Lower bounds from smaller clusters, for charges (−2, −1, +3, +1, −1) of masses (10, 1.5, 1, 1, 1)

Five point charges move in continuous three-dimensional space, with H = Σ pᵢ²/2mᵢ + Σᵢ<ⱼ qᵢqⱼ/rᵢⱼ and ħ = 1. Particles 1 to 5 have charges −2, −1, +3, +1, −1 and masses 10, 1.5, 1, 1, 1. E is the bottom of the spectrum, at zero total momentum. Labels such as 13 name groups of particles. Bound E by splitting H.

Bounds are rounded outwards (lower ones down, upper ones up). Gaps, and percentages of them, come from the printed numbers.

If H is split into pieces, E is at least the sum of their ground energies. An attraction −g/r with kinetic energy νk²/2, where the momentum k is conjugate to the separation, has the ground energy −g²/(2ν). An isolated pair has ν = 1/mᵢ + 1/mⱼ:
attracting pairs | g | ν | energy alone
13 | 6 | 1.1 | −16.36
14 | 2 | 1.1 | −20/11
23 | 3 | 5/3 | −2.7
24 | 1 | 5/3 | −0.3
35 | 3 | 2 | −2.25
45 | 1 | 2 | −0.25

Drop the repulsions (12, 15, 25, 34) and divide each particle's kinetic energy equally among its attractions. Rounded down, the pairs get ν₁₃ = ν₁₄ = 0.3833; ν₂₃ = ν₂₄ = 2/3; ν₃₅ = ν₄₅ = 5/6, so E ≥ −½[36/0.3833 + 4/0.3833 + 9/(2/3) + 1/(2/3) + 9/(5/6) + 1/(5/6)] ≥ −65.679. Better, particle 1 gives all to 13; 2 gives all to 23; 3 gives all to 13; 4 gives 0.57 to 14, 0.29 to 24 and 0.14 to 45; 5 gives 0.86 to 35 and 0.14 to 45. Then ν₁₃ = 1.1; ν₁₄ = 0.57; ν₂₃ = 2/3; ν₂₄ = 0.29; ν₃₅ = 0.86; ν₄₅ = 0.28, and E ≥ −½[36/1.1 + 4/0.57 + 9/(2/3) + 1/0.29 + 9/0.86 + 1/0.28] ≥ −35.365.

At zero total momentum p₁ can be eliminated, and any combination Σcₙpₙ with cⱼ − cᵢ = 1 (and c₁ = 0) is conjugate to the separation of i and j. A semidefinite program picks
k₁₃ = 0.25p₂ + p₃ + 0.122p₄ + 0.237p₅, ν₁₃ = 1.033
k₁₄ = 0.108p₂ + 0.025p₃ + p₄ + 0.122p₅, ν₁₄ = 0.761
k₂₃ = −0.796p₂ + 0.204p₃ − 0.11p₄ − 0.029p₅, ν₂₃ = 0.99
k₂₄ = −0.378p₂ − 0.018p₃ + 0.622p₄ + 0.036p₅, ν₂₄ = 0.456
k₃₅ = 0.017p₂ − 0.139p₃ + 0.086p₄ + 0.861p₅, ν₃₅ = 1.211
k₄₅ = −0.021p₂ + 0.013p₃ − 0.495p₄ + 0.505p₅, ν₄₅ = 0.507
To three decimals, Σνk² is 0.766p₂² + 1.098p₃² + 1.098p₄² + 1.098p₅² + 0.199p₂·p₃ + 0.2p₂·p₄ + 0.2p₂·p₅ + 0.2p₃·p₄ + 0.199p₃·p₅ + 0.198p₄·p₅, and twice the kinetic energy is 0.767p₂² + 1.1p₃² + 1.1p₄² + 1.1p₅² + 0.2p₂·p₃ + 0.2p₂·p₄ + 0.2p₂·p₅ + 0.2p₃·p₄ + 0.2p₃·p₅ + 0.2p₄·p₅. Unrounded, the latter minus the former is positive semidefinite. So E ≥ −½[36/1.033 + 4/0.761 + 9/0.99 + 1/0.456 + 9/1.211 + 1/0.507] ≥ −30.398.

A triple can also keep part of a repulsion. Each takes a positive part of the kinetic form, which fixes its three ν (rounded here, with their shares of the isolated values; the rest of each is spent in triples that lack that pair). Its energy is at least inf (hφ)/φ for its Hamiltonian h and any φ > 0 (Barta). Here log φ is a polynomial of 255 terms in compactified distances, and Bernstein expansions verify the infimum. With optimized shares:
134: potential −1.5/r₁₃ − 2/r₁₄ + 1.98/r₃₄, with ν₁₃ = 0.2720 (25%), ν₁₄ = 0.4835 (44%), ν₃₄ = 0.4064 (20%). Its pair 13 alone would have −4.136, and the triple is above −4.1778.
234: potential −0.45/r₂₃ − 0.66/r₂₄ + 0.6/r₃₄, with ν₂₃ = 0.3482 (21%), ν₂₄ = 0.6646 (40%), ν₃₄ = 0.0827 (4.1%). Its pair 24 alone would have −0.3277, and the triple is above −0.3325.
123: potential −2.7/r₁₃ − 2.04/r₂₃ + 2/r₁₂, with ν₁₃ = 0.4961 (45%), ν₂₃ = 0.6515 (39%), ν₁₂ = 0.0880 (11%). Its pair 13 alone would have −7.347, and the triple is above −7.4003.
135: potential −1.8/r₁₃ − 2.04/r₃₅ + 2/r₁₅, with ν₁₃ = 0.3306 (30%), ν₃₅ = 0.6203 (31%), ν₁₅ = 0.1517 (14%). Its pair 13 alone would have −4.900, and the triple is above −4.9330.
235: potential −0.51/r₂₃ − 0.6/r₃₅ + 0.59/r₂₅, with ν₂₃ = 0.3281 (20%), ν₃₅ = 0.4438 (22%), ν₂₅ = 0.4057 (24%). Its pair 35 alone would have −0.4056, and the triple is above −0.4102.
245: potential −0.34/r₂₄ − 0.46/r₄₅ + 0.41/r₂₅, with ν₂₄ = 0.4335 (26%), ν₄₅ = 0.6240 (31%), ν₂₅ = 0.0363 (2.2%). Its pair 45 alone would have −0.1696, and the triple is above −0.1705.
345: potential −0.36/r₃₅ − 0.54/r₄₅ + 0.42/r₃₄, with ν₃₅ = 0.4278 (21%), ν₄₅ = 0.7553 (38%), ν₃₄ = 0.0653 (3.3%). Its pair 45 alone would have −0.1930, and the triple is above −0.2081.
No attraction goes to 124 or 145. So E ≥ −4.1778 − 0.3325 − 7.4003 − 4.9330 − 0.4102 − 0.1705 − 0.2081 ≥ −17.633.

From above, 300 correlated Gaussians give E ≤ −17.219, in ball arithmetic. Relative to that energy:
pieces | E ≥ | gap | seconds
pairs, equal shares | −65.679 | 281% | –
pairs, tuned shares | −35.365 | 105% | –
pairs, mixed momenta | −30.398 | 77% | 0.05
triples | −17.633 | 2.4% | 140
Thus −17.633 ≤ E ≤ −17.219, from the row for triples. Triples close 97% of the gap that pairs leave.

The rest is uncertified. The triples' own trial energies add up to −17.541, so up to about 22% of their gap comes from bounding them, and the rest from the splitting. With the repulsions dropped, the best triples would give about −29.7. In the Gaussian state the repulsion is 2.24 (12), 0.0134 (15), 0.00671 (25) and 0.0201 (34), or 17% of the pairs' gap of 13.179. Each triple's mean in that state exceeds its bound. The last column is the loss, relative to |E|, of the best splitting without that triple and its copies.
triple | mean | excess, over all copies | loss without it
134 | −4.0902 | 0.0876 | 11%
234 | −0.2747 | 0.0578 | 1.3%
123 | −7.3212 | 0.0791 | 23%
135 | −4.8770 | 0.0560 | 16%
235 | −0.3356 | 0.0746 | 1.1%
245 | −0.1482 | 0.0223 | 0.79%
345 | −0.1730 | 0.0351 | 0.78%

The relaxations' optimal ⟨1/r⟩, beside the Gaussian state's:
pairs | coupling | pairs' optimum | triples' optimum | Gaussians
12 | +2 | dropped | 1.0 | 1.12
13 | −6 | 5.81 | 5.4 | 5.46
14 | −2 | 2.63 | 0.48 | 0.00671
15 | +2 | dropped | 0.69 | 0.00671
23 | −3 | 3.03 | 1.1 | 1.15
24 | −1 | 2.19 | 0.61 | 0.00671
25 | +1 | dropped | 0.32 | 0.00671
34 | +3 | dropped | 0.39 | 0.00671
35 | −3 | 2.48 | 0.75 | 0.00671
45 | −1 | 1.97 | 0.58 | 0.500